Young-diagram inequalities for an SU(4) strip with one site, two triangles and one square per cell

For each n ∈ ℤ, the site aₙ has four states (colours), P swaps two sites, and

H = Σₙ [4 [P(aₙ, aₙ₊₁) + P(aₙ, aₙ₊₄)] + 3 P(aₙ, aₙ₊₃)].

Bound the ground-state energy per site, e, in exact rationals.

Bounds are rounded outwards (lower ones down, upper ones up), but values after ≈ are rounded to the nearest. The gap and percentages come from the printed bounds.

Averaged over n, let x = ⟨P(aₙ, aₙ₊₁)⟩, y = ⟨P(aₙ, aₙ₊₃)⟩ and z = ⟨P(aₙ, aₙ₊₄)⟩, so that e = 4x + 3y + 4z. A block here is two groups of sites, with one coupling inside each and one between them. The sum P(A) of all swaps in a group equals Σ(column − row) over the boxes of its Young diagram, which has at most four rows and is written by row lengths. The swaps across are P(A; B) = P(A ∪ B) − P(A) − P(B), and α⊗β → γ gives the diagrams of A, B and A ∪ B. A block's lowest level is a linear inequality on the means, and a linear program combines these.

Single bonds give x ≥ −1, y ≥ −1 and z ≥ −1, so e ≥ −4 − 3 − 4 = −11. Such blocks of three or four gain nothing in x, y and z alone.

Blocks of five sites:
- P(a₁, a₃, a₅; a₂, a₄) is least for [21]⊗[11] → [2111], at −5 − 0 + 1 = −4, so 2x + y ≥ −2 (the last optimum had −3).
- P(a₁, a₂, a₄, a₉; a₅) is least for [211]⊗[1] → [2111], at −5 + 2 = −3, so x + y + 2z ≥ −3 (was −4).
Then e = (2x + y) + 2(x + y + 2z) ≥ −2 − 6 = −8. An optimal point is x = −2/3, y = −2/3, z = −5/6.

Blocks of six sites:
- P(a₁, a₂, a₄, a₆, a₈; a₅) is least for [221]⊗[1] → [2211], at −5 + 2 = −3, tied with [311]⊗[1] → [3111], so 2x + 2y + z ≥ −3 (was −7/2).
- P(a₁, a₂, a₄, a₆, a₉; a₅) is least for [221]⊗[1] → [2211], at −5 + 2 = −3, tied with [311]⊗[1] → [3111], so 2x + y + 2z ≥ −3 (was −11/3).
- P(a₁, a₂, a₄, a₈, a₉; a₅) is least for [221]⊗[1] → [2211], at −5 + 2 = −3, tied with [311]⊗[1] → [3111], so x + 2y + 2z ≥ −3 (was −11/3).
Then e = (2/5)(2x + 2y + z) + (7/5)(2x + y + 2z) + (2/5)(x + 2y + 2z) ≥ −6/5 − 21/5 − 6/5 = −33/5 = −6.6. An optimal point is x = −3/5, y = −3/5, z = −3/5.

Bring in the uncoupled p = ⟨P(aₙ, aₙ₊₂)⟩, which must cancel in the end:
- P(a₁, a₃, a₅, a₆; a₂, a₄) is least for [211]⊗[2] → [2211], at −5 + 2 − 1 = −4, tied with [22]⊗[11] → [2211], [22]⊗[2] → [222] and [31]⊗[11] → [3111], so 4x + 2y + z + p ≥ −4.
- 2P(a₁, a₃, a₅; a₂, a₄) − P(a₂, a₄) is least for [111]⊗[2] → [2111], at 2(−5 + 3 − 1) − 1 = −7, tied with [21]⊗[11] → [2111] and [21]⊗[2] → [221], so 8x + 4y − p ≥ −7.
Then e = (43/33)(2x + y + 2z) + (2/3)(x + 2y + 2z) + (2/33)(4x + 2y + z + p) + (2/33)(8x + 4y − p) ≥ −43/11 − 2 − 8/33 − 14/33 = −217/33 ≈ −6.5758. An optimal point is x = −19/33, y = −19/33, z = −7/11, p = 1/11.

All two-group blocks of up to six among nine consecutive sites, with 8 unknowns, stay at −217/33. The uncoupled p was picked with hindsight, by trying subsets of the means in this program's certificate.

From above, take products of antisymmetrized blocks. A swap is −1 inside one, and between blocks its mean is the chance of equal colours. Periods of 1, 2, 3 and 4 sites were searched.
- Single sites, repeated every three sites: give colour 1 to a₁, colour 2 to a₂ and colour 3 to a₃. Then x = 0, y = 1 and z = 0, so e ≤ 3.
- Pairs, repeated every four sites: antisymmetrize a₁a₂ in colours {1, 2} and a₃a₄ in colours {3, 4}. Then x = (−2×1 + 2×0)/4 = −1/2, y = (2×0 + 2×1/2)/4 = 1/4 and z = 1/2, so e ≤ 3/4 = 0.75.
- Up to four sites, repeated every four sites: antisymmetrize a₁a₂a₃a₄ in a singlet. Then x = (−3×1 + 1/4)/4 = −11/16, y = (−1 + 3×1/4)/4 = −1/16 and z = 1/4, so e ≤ −31/16 = −1.9375.

Numerically, weighted clusters of 8 sites certify e ≥ −7.504 (6 s), and a matrix-product state of bond dimension 32 certifies e ≤ −3.504 (7 s). The gap between the rational bounds −217/33 and −31/16 is 4.64, about 74% of the best upper bound's depth below the infinite-temperature energy of 2.75.

The matrix-product state has x = −0.507, y = −0.272, z = −0.165 and p = 0.209 (uncertified).

With coupling J on the x and z bonds, e = Jx + 3y + Jz. Keep to coupled pairs. Other blocks then matter too:
- 2P(a₂, a₅; a₁) − P(a₂, a₅) is least for [11]⊗[1] → [111], at 2(−3 + 1) − (−1) = −3, tied with [2]⊗[1] → [21], so 2x − y + 2z ≥ −3.

J | optimal x, y, z | e ≥
0 to 9/4 | −1/3, −1, −1/3 | −3 − (2/3)J
9/4 to 6 | −3/5, −3/5, −3/5 | −9/5 − (6/5)J
6 to 12 | −1/2, 0, −1 | −(3/2)J